Classical Heisenberg spins on the two-sublattice bcc lattice, with J₁, J₂ and J₃

The infinite two-sublattice bcc lattice consists of the integer points (x, y, z) with all three coordinates even (type A) or all odd (type B), with metric R² = x² + y² + z². Each site has a classical unit vector S in three dimensions, and H = Σ J Sᵢ·Sⱼ, counting each pair once, with couplings labelled by symmetry class.

class | R² | example | pairs per site
1 | 3 | (0,0,0) to (1,1,1), A–B | 4
2 | 4 | (0,0,0) to (2,0,0), A–A | 3/2
3 | 8 | (0,0,0) to (2,2,0), A–A | 3

Bound the ground-state energy per site, E₀, for (J₁, J₂, J₃) = (8, 5, 9), (8, 5, −5), (1, −1, 1) and (−10, 9, 5).

Decimal bounds are rounded outwards (lower ones down, upper ones up). Gaps come from the printed bounds.

The Luttinger–Tisza method relaxes |S| = 1 on every site to ⟨|S|²⟩ = 1 on average. The energy is then a quadratic form in Fourier modes, so E₀ ≥ min λ(k), where λ is the lowest eigenvalue of Λ = ½ Σ J e^(ik·r), summed over the separations r from one sublattice to another. Here k·r = ux + vy + wz, and the sublattices are those of (0,0,0) and (1,1,1). The nonzero upper entries are
Λ₁₁ = J₂(cos 2u + cos 2v + cos 2w) + 2J₃(cos 2u cos 2v + cos 2u cos 2w + cos 2v cos 2w)
Λ₁₂ = 4J₁ cos u cos v cos w

Symmetric points of the zone, with some exact eigenvalues, are:
k₁ = (0°, 0°, 0°)
k₂ = (90°, 0°, 0°): J₂ − 2J₃, 0
k₃ = (90°, 90°, 0°): −J₂ − 2J₃, 0
k₄ = (90°, 90°, 90°): 0, 6J₃ − 3J₂

For (8, 5, 9), in terms of each class's mean C = ⟨Sᵢ·Sⱼ⟩, the energy per site is E = 32C₁ + (15/2)C₂ + 27C₃ ≥ −133/2. A squared sum of the spins a, b, c, … of a cluster is never negative, and averaging it over the cluster's symmetry images constrains these means. Brackets give the classes of its pairs. Elaborate squares can do better than simple ones, but are listed only where they match the best bound from λ.
On the centred tetrahedron a (0,0,0), b (2,2,0), c (1,1,1), d (2,0,2), e (0,2,2) [ac, bc, cd, ce in class 1; ab, ad, ae, bd, be, de in 3], ⟨|a + b + 2c + d + e|²⟩ = 8 + 16C₁ + 12C₃, so L₁ = 2 + 4C₁ + 3C₃ ≥ 0.
On the 5-site cluster a (0,0,0), b (2,0,0), c (0,2,0), d (2,2,0), e (1,1,1) [ae, be, ce, de in 1; ab, ac, bd, cd in 2; ad, bc in 3], ⟨|a + b + c + d + 2e|²⟩ = 8 + 16C₁ + 8C₂ + 4C₃, so L₂ = 2 + 4C₁ + 2C₂ + C₃ ≥ 0.
On the sites of L₁, L₃ = ⟨|a + b + c + d + e|²⟩ = 5 + 8C₁ + 12C₃ ≥ 0. So E + 71/4 = (3/4)L₁ + (15/4)L₂ + (7/4)L₃ ≥ 0.
In floating point, λ = −12.5558, −13, −23, 0 at the symmetric points. The least found is −23, at k₃. That is weaker than the bound so far. The eigenvector at (90°, 90°, 0°) would need |S|² = (2, 0) on the sublattices.
Lyons and Kaplan fix ⟨|S|²⟩ on each type of site, so a shift of Λ’s diagonal that sums to zero costs unit spins nothing. Adding 593/100 on A and −593/100 on B lifts the least λ to −17.0700, at k₃. A grid of N steps along each reciprocal period misses at most B(2π/N)²/8, where B sums bounds on Λ's second derivatives in those phases. With B = 147, the grid N = 8192 (refined only where needed, in interval arithmetic) has the least λ = −17.0700, and so proves E₀ ≥ −17.0701, in 1 s.
Coplanar spins at azimuth k·r + φ on the site at r (one φ for each sublattice), with k = (−56.4°, 0°, 56.4°), φ = (0°, 180°), all at polar angle 90° (as whenever none is given), have C = (−0.30624, 0.07499, −0.20829) and E ≤ −14.8610. Coplanar spins with k = (90°, 90°, 0°), φ = (0°, 0°) and polar angles (110.4°, 0°) have C = (−0.34857, −0.17133, −0.17133) and E ≤ −17.0651. So −17.0701 ≤ E₀ ≤ −17.0651. Relative to the size of the upper bound, the gaps were 290% (bonds), 4.0% (squares) and 0.029% (Lyons–Kaplan).

For (8, 5, −5), E = 32C₁ + (15/2)C₂ − 15C₃ ≥ −109/2.
On (0,0,0), (2,0,0), (1,1,1) [ac, bc in 1; ab in 2], ⟨|a + b + 2c|²⟩ = 6 + 8C₁ + 2C₂, so L₄ = 3 + 4C₁ + C₂ ≥ 0. So E + 79/2 = (15/2)L₄ + 2(1 + C₁) + 15(1 − C₃) ≥ 0.
Here λ = −40.3672, 0, 0, −45 at the symmetric points. The least found is −45, at k₄. That is weaker than the bound so far. The eigenvector at (90°, 90°, 90°) would need |S|² = (2, 0) on the sublattices.
Adding 15/2 on A and −15/2 on B lifts the least λ to −79/2, at k₁.
Collinear spins with k = (0°, 0°, 0°), φ = (0°, 180°) have C = (−1, 1, 1) and E = −79/2. So E₀ = −79/2. The gaps were 38% (bonds) and 0 (squares).

For (1, −1, 1), E = 4C₁ − (3/2)C₂ + 3C₃ ≥ −17/2.
On the square a (0,0,0), b (2,0,0), c (0,2,0), d (2,2,0) [ab, ac, bd, cd in 2; ad, bc in 3], ⟨|b + c − a − d|²⟩ = 4 − 8C₂ + 4C₃, so L₅ = 1 − 2C₂ + C₃ ≥ 0.
On a (0,0,0), b (2,0,0), c (0,2,0), d (1,1,1), e (0,0,2), f (2,2,2) [ad, bd, cd, de, df in 1; ab, ac, ae in 2; bc, be, bf, ce, cf, ef in 3; af in a further class 5, with R² = 12], ⟨|a + b + c + 4d + e + 2f|²⟩ = 24 + 48C₁ + 6C₂ + 18C₃ + 4C₅, so 12 + 24C₁ + 3C₂ + 9C₃ + 2C₅ ≥ 0. On a (0,0,0), b (2,0,0), c (0,2,0), d (1,1,1), e (0,0,2), f (2,2,2) [ad, bd, cd, de, df in 1; ab, ac, ae in 2; bc, be, bf, ce, cf, ef in 3; af in 5], ⟨|2b + 2c + 4d + 2e + f − a|²⟩ = 30 + 48C₁ − 12C₂ + 36C₃ − 2C₅, so 15 + 24C₁ − 6C₂ + 18C₃ − C₅ ≥ 0. Adding these two with weights 1 and 2 cancels C₅ and leaves 42 + 72C₁ − 9C₂ + 45C₃ ≥ 0, or L₆ = 14 + 24C₁ − 3C₂ + 15C₃ ≥ 0. So E + 17/6 = (1/2)L₅ + (1/6)L₆ ≥ 0.
Here λ = −2.7720, −3, −1, 0 at the symmetric points. The least found is −3, at k₂. That is weaker than the bound so far. The eigenvector at (90°, 0°, 0°) would need |S|² = (2, 0) on the sublattices.
Adding 1/6 on A and −1/6 on B lifts the least λ to −17/6, at k₁ and k₂.
Coplanar spins with k = (48.2°, 0°, 0°), φ = (0°, 180°) have C = (−0.66653, 0.62951, 0.25902) and E ≤ −2.8333. So −17/6 ≤ E₀ ≤ −2.8333. The gaps were 200% (bonds) and 0.0012% (squares, at the level of rounding).

For (−10, 9, 5), E = −40C₁ + (27/2)C₂ + 15C₃ ≥ −137/2.
On the tetrahedron a (0,0,0), b (2,0,0), c (0,2,0), d (1,1,1) [ad, bd, cd in 1; ab, ac in 2; bc in 3], L₇ = ⟨|a + b + c − 2d|²⟩ = 7 − 12C₁ + 4C₂ + 2C₃ ≥ 0.
On the sites of L₂, ⟨|a + b + c + d − 2e|²⟩ = 8 − 16C₁ + 8C₂ + 4C₃, so L₈ = 2 − 4C₁ + 2C₂ + C₃ ≥ 0.
On the sites of L₁, ⟨|a + b − 2c + d + e|²⟩ = 8 − 16C₁ + 12C₃, so L₉ = 2 − 4C₁ + 3C₃ ≥ 0. So E + 41/2 = (1/2)L₇ + (23/4)L₈ + (11/4)L₉ ≥ 0.
Here λ = −20.6147, −1, −19, 0 at the symmetric points. The least found is −20.6147, at k₁. That is weaker than the bound so far. The eigenvector at (0°, 0°, 0°) would need |S|² = (0.42, 1.58) on the sublattices.
Adding −103/100 on A and 103/100 on B lifts the least λ to −20.0300, at k₃. With B = 117, the grid N = 8192 has the least λ = −20.0300, and so proves E₀ ≥ −20.0301, in 0.4 s.
Coplanar spins with k = (33.8°, 33.8°, −33.8°), φ = (0°, 0°) have C = (0.57382, 0.38107, 0.14521) and E ≤ −15.6302. Coplanar spins with k = (90°, 90°, 0°), φ = (0°, 180°) and polar angles (58.2°, 0°) have C = (0.526956, 0.036910, 0.036910) and E ≤ −20.0263. So −20.0301 ≤ E₀ ≤ −20.0263. The gaps were 242% (bonds), 2.4% (squares) and 0.019% (Lyons–Kaplan).